Bosons at fillings 1, 2 and 20 of graphene's N = 1 Landau level, with Yukawa repulsion

Spinless bosons on the infinite plane are confined to graphene's N = 1 Landau level, with ν particles per flux quantum. Lengths are in magnetic lengths. The pair potential is v(r) = exp(−0.5r)/r, with transform v̂(k) = 2π/√(k² + 0.25). The level's form factor is F = 1 − (1/4)x, with x = k². We bound ε, the least interaction energy per particle less the uniform mean field, in this projected model.

Bounds are rounded outwards: lower ones and their terms down, and upper ones (the trial states' energies) up. Gaps and percentages come from the printed numbers.

The guiding centres Rⱼ have a structure factor s = ⟨|Σⱼ exp(ik·Rⱼ)|²⟩/N ≥ 0, averaged over angles and without the mean density's peak. Write x = k² and [f] = ∫s f exp(−x/2) dx. A particle has on average aₘ = 2ν − 2(−1)ᵐ + [Lₘ] ≥ 0 partners of relative angular momentum m, with Laguerre's Lₘ(x). The statistics make aₘ = 0 for odd m. With U = (1 − (1/4)x)² v̂/(4π), ε = ε₀ + [U]/2, where ε₀ = −½∫U exp(−x/2) dx = −0.2621, rounded down. Since s ≥ 0, any W ≤ U has [W] ≤ [U]. A certificate is a W whose moment the constraints bound from below. Interval arithmetic proves each inequality for all x > 0.

ν = 1.
W = −0.0055L₁ − 0.0054L₃ + 0.0019L₅ + 0.0013L₆ + 0.0006L₇ = −0.0071 + 0.0002x + 0.0349x²/2 − 0.0606x³/6 + 0.05x⁴/24 − 0.0223x⁵/120 + 0.0055x⁶/720 − 0.0006x⁷/5040 ≤ U

x | 0.5 | 1 | 2 | 3.8 | 7 | 11.4 | 19
U | 0.4420 | 0.2516 | 0.0833 | 0.0006 | 0.1045 | 0.5014 | 1.603
W | −0.0038 | 0.0024 | 0.0102 | 0.0002 | 0.0645 | 0.4937 | 1.346

So [W] = 0.0194 + 0.0142ν + 0.0013a₆, and ε ≥ −0.2621 + 0.0168 = −0.2453.

ν = 2.
W = −0.0053L₁ − 0.0053L₃ + 0.0017L₅ + 0.0011L₆ + 0.0005L₇ = −0.0073 + 0.0026x + 0.0281x²/2 − 0.0512x³/6 + 0.0425x⁴/24 − 0.0188x⁵/120 + 0.0046x⁶/720 − 0.0005x⁷/5040 ≤ U

x | 0.5 | 1 | 2 | 3.8 | 7 | 11.9 | 19.4
U | 0.4420 | 0.2516 | 0.0833 | 0.0006 | 0.1045 | 0.5595 | 1.672
W | −0.0034 | 0.0024 | 0.0095 | 0.0004 | 0.0610 | 0.5487 | 1.339

So [W] = 0.019 + 0.0146ν + 0.0011a₆, and ε ≥ −0.2621 + 0.0241 = −0.2380.

ν = 20.
W = −0.0036L₁ − 0.0044L₃ + 0.0009L₅ = −0.0071 + 0.0123x − 0.0042x²/2 − 0.0046x³/6 + 0.0045x⁴/24 − 0.0009x⁵/120 ≤ U

x | 0.5 | 1 | 2 | 3.9 | 7 | 10 | 13.6
U | 0.4420 | 0.2516 | 0.0833 | 0.0002 | 0.1045 | 0.3514 | 0.7739
W | −0.0016 | 0.0025 | 0.0057 | 0.0001 | 0.0373 | 0.2642 | 0.7682

So [W] = 0.0142 + 0.0142ν, and ε ≥ −0.2621 + 0.1491 = −0.1130.

From above, a condensate with one vortex in each cell of area 2π has ε = νΣU(G²) exp(−G²/2), over nonzero reciprocal vectors. The triangular lattice's first shells, of six each, have G² = 4π/√3 times 1, 3 and 4, where U = 0.1209, 2.102 and 3.616. The table sums all shells, unrounded, and its rectangular lattice is the best of 93 shapes tried. Laughlin's 1/p state has aₘ = 0 for m < p, so its energy is at most the largest that the constraints then allow.

State | ν = 1 | ν = 2 | ν = 20
triangular vortex lattice | 0.020 | 0.040 | 0.391
square vortex lattice | 0.016 | 0.032 | 0.317
rectangular vortex lattice, sides 1 : √2.75 | 0.009 | 0.017 | 0.168
domains of Laughlin's 1/2 and a vortex lattice | 0.126 (lattice at ν = 5/4) | 0.205 (lattice at ν = 9/4) | –

Optimized lower bounds follow, first from the pair constraints up to a given m, and last with one group of them left out.

Constraints | ν = 1 | ν = 2 | ν = 20 | Time
s ≥ 0 alone | −0.263 | −0.263 | −0.263 | –
m ≤ 1 | −0.263 | −0.263 | −0.263 | 0.02 s
m ≤ 3 | −0.263 | −0.263 | −0.263 | 0.02 s
m ≤ 5 | −0.248 | −0.241 | −0.112 | 0.03 s
m ≤ 7 | −0.245 | −0.237 | −0.099 | 0.05 s
m ≤ 11 | −0.245 | −0.237 | −0.098 | 0.05 s
m ≤ 15 | −0.244 | −0.237 | −0.098 | 0.07 s
m ≤ 19 | −0.244 | −0.237 | −0.098 | 0.08 s
m ≤ 19 without the statistics' zeros | −0.263 | −0.263 | −0.263 | –
m ≤ 19 without aₘ ≥ 0 | −0.248 | −0.240 | −0.108 | –

With gaps relative to |ε₀|:
At ν = 1, −0.244 ≤ ε ≤ 0.009 (97%).
At ν = 2, −0.237 ≤ ε ≤ 0.017 (97%).
At ν = 20, −0.098 ≤ ε ≤ 0.168 (101%).

The first amplitudes at the relaxations' optima are uncertified, and 0 means under 0.0005.

m | 0 | 2 | 4 | 6
pseudopotential Vₘ | 0.391 | 0.128 | 0.0441 | 0.0227
ν = 1: aₘ with pair constraints | 1.27 | 3.63 | 8.60 | 0
in the best trial state | 2.63 | 3.78 | 6.67 | 0.67
ν = 2: aₘ with pair constraints | 3.90 | 7.34 | 15.69 | 0
in the best trial state | 5.26 | 7.56 | 13.33 | 1.35
ν = 20: aₘ with pair constraints | 51.44 | 73.74 | 142.14 | 0
in the best trial state | 52.64 | 75.57 | 133.31 | 13.46